Barta's bound for the XXZ model on a 10-site fragment of the square lattice

For 10 spins 1/2, H = Σ (SᵢˣSⱼˣ + SᵢʸSⱼʸ + 2 SᵢᶻSⱼᶻ) over 11 bonds: 1–2, 1–5, 2–6, 3–4, 4–5, 5–6, 5–9, 6–7, 6–10, 7–8, 9–10. Bound the lowest energy E with total Sᶻ = 0, and the step from E to the lowest energy with Sᶻ = 1.

Bounds are rounded outwards (lower ones down, upper ones up) unless marked “about”, and the stars' minima are rounded down. Errors and the step's range come from the printed bounds.

Rotating the sublattice {1,4,6,8,9} by π about z (Marshall) makes every exchange element −1/2, so E ≥ min Hψ/ψ for any ψ > 0 on the 252 configurations with 5 spins down. If a counts antiparallel bonds, ψ = 1 has Hψ/ψ = 5.5 − 1.5a. As a is at most 11 and averages 11×2×5×5/(10×9) = 55/9, −11 ≤ E ≤ −3.666.

Take ψ = tᵃ with t = 1.44. Exchanging an antiparallel bond's spins adds −½t^(the change in a) to the diagonal energy. The worst configuration at each a:
a | configurations | down spins of the worst | Hψ/ψ
11 | 2 | {1,4,6,8,9} | −5.5 − ½(2t⁻¹ + 2t⁻² + 6t⁻⁴ + t⁻⁶) ≥ −7.431
10 | 4 | {1,4,6,7,9} | −4.5 − ½(t + t⁻¹ + 4t⁻² + 4t⁻⁴) ≥ −6.997
9 | 8 | {2,3,5,7,9} | −3.5 − ½(t² + 2t⁻¹ + 6t⁻²) ≥ −6.679
8 | 24 | {2,4,5,7,9} | −2.5 − ½(t² + t + 2 + t⁻¹ + 3t⁻²) ≥ −6.328
7 | 64 | {1,3,5,7,9} | −1.5 − ½(3t² + 2 + 2t⁻¹) ≥ −6.305
6 | 56 | {1,4,5,7,9} | −0.5 − ½(t⁴ + 2t² + t + 1 + t⁻¹) ≥ −6.291
5 | 60 | {1,4,5,8,9} | 0.5 − ½(t⁶ + 2t² + 2t) ≥ −7.472
4 | 28 | {1,2,4,5,6} | 1.5 − ½(t⁴ + 2t² + t) ≥ −3.444
3 | 6 | {1,3,4,5,9} | 2.5 − ½(t⁶ + 2t²) ≥ −4.032
So E ≥ −7.472. Raising t worsens the row a = 5, and lowering it a = 11. Numerically, those values of a hold 0.61% and 47% of the true state's weight.

For comparison, a star of d bonds with Sᶻ = m has its lowest level at −Δ/4 − ½√((d+1)²/4 + (Δ² − 1)m²) if |m| ≤ (d − 1)/2, where Δ = 2 is the zz coupling. Its polarized states, at Δd/4, lie higher. H is the sum of the stars of 1, 2 and 4 bonds around {1,4,6,8,9}, with the minima −0.5 − 2/4, −0.5 − ½√(1.5² + 3×0.5²) and −0.5 − ½√(2.5² + 3×1.5²), so E ≥ −1 − 3×1.367 − 2.303 = −7.404.

The eigenvector certifies −6.70792 ≤ E ≤ −6.70791. Barta's and Rayleigh's bounds, each optimized, with parameters counted after symmetry and errors relative to that upper end:
  tᵃ (1 parameter): −7.436 (11%) and −6.354 (5.3%)
  a factor per bond (5 parameters): −7.208 (7.5%) and −6.624 (1.3%)
  + pairs at distance 2 (10 parameters): −6.865 (2.3%) and −6.662 (0.68%)
  + all pairs (14 parameters): −6.799 (1.4%) and −6.7018 (0.091%)
Rayleigh's best t is about 2.020, and at its unrounded value Barta's bound is about −39.6.

With 4 spins down, such functions give [−5.683, −5.542]. So by them alone the step lies between −5.683 + 6.7018 = 1.0188 and −5.542 + 6.799 = 1.257. That sector's eigenvector certifies [−5.56043, −5.56042], and the two eigenvectors narrow the difference to [1.14748, 1.1475].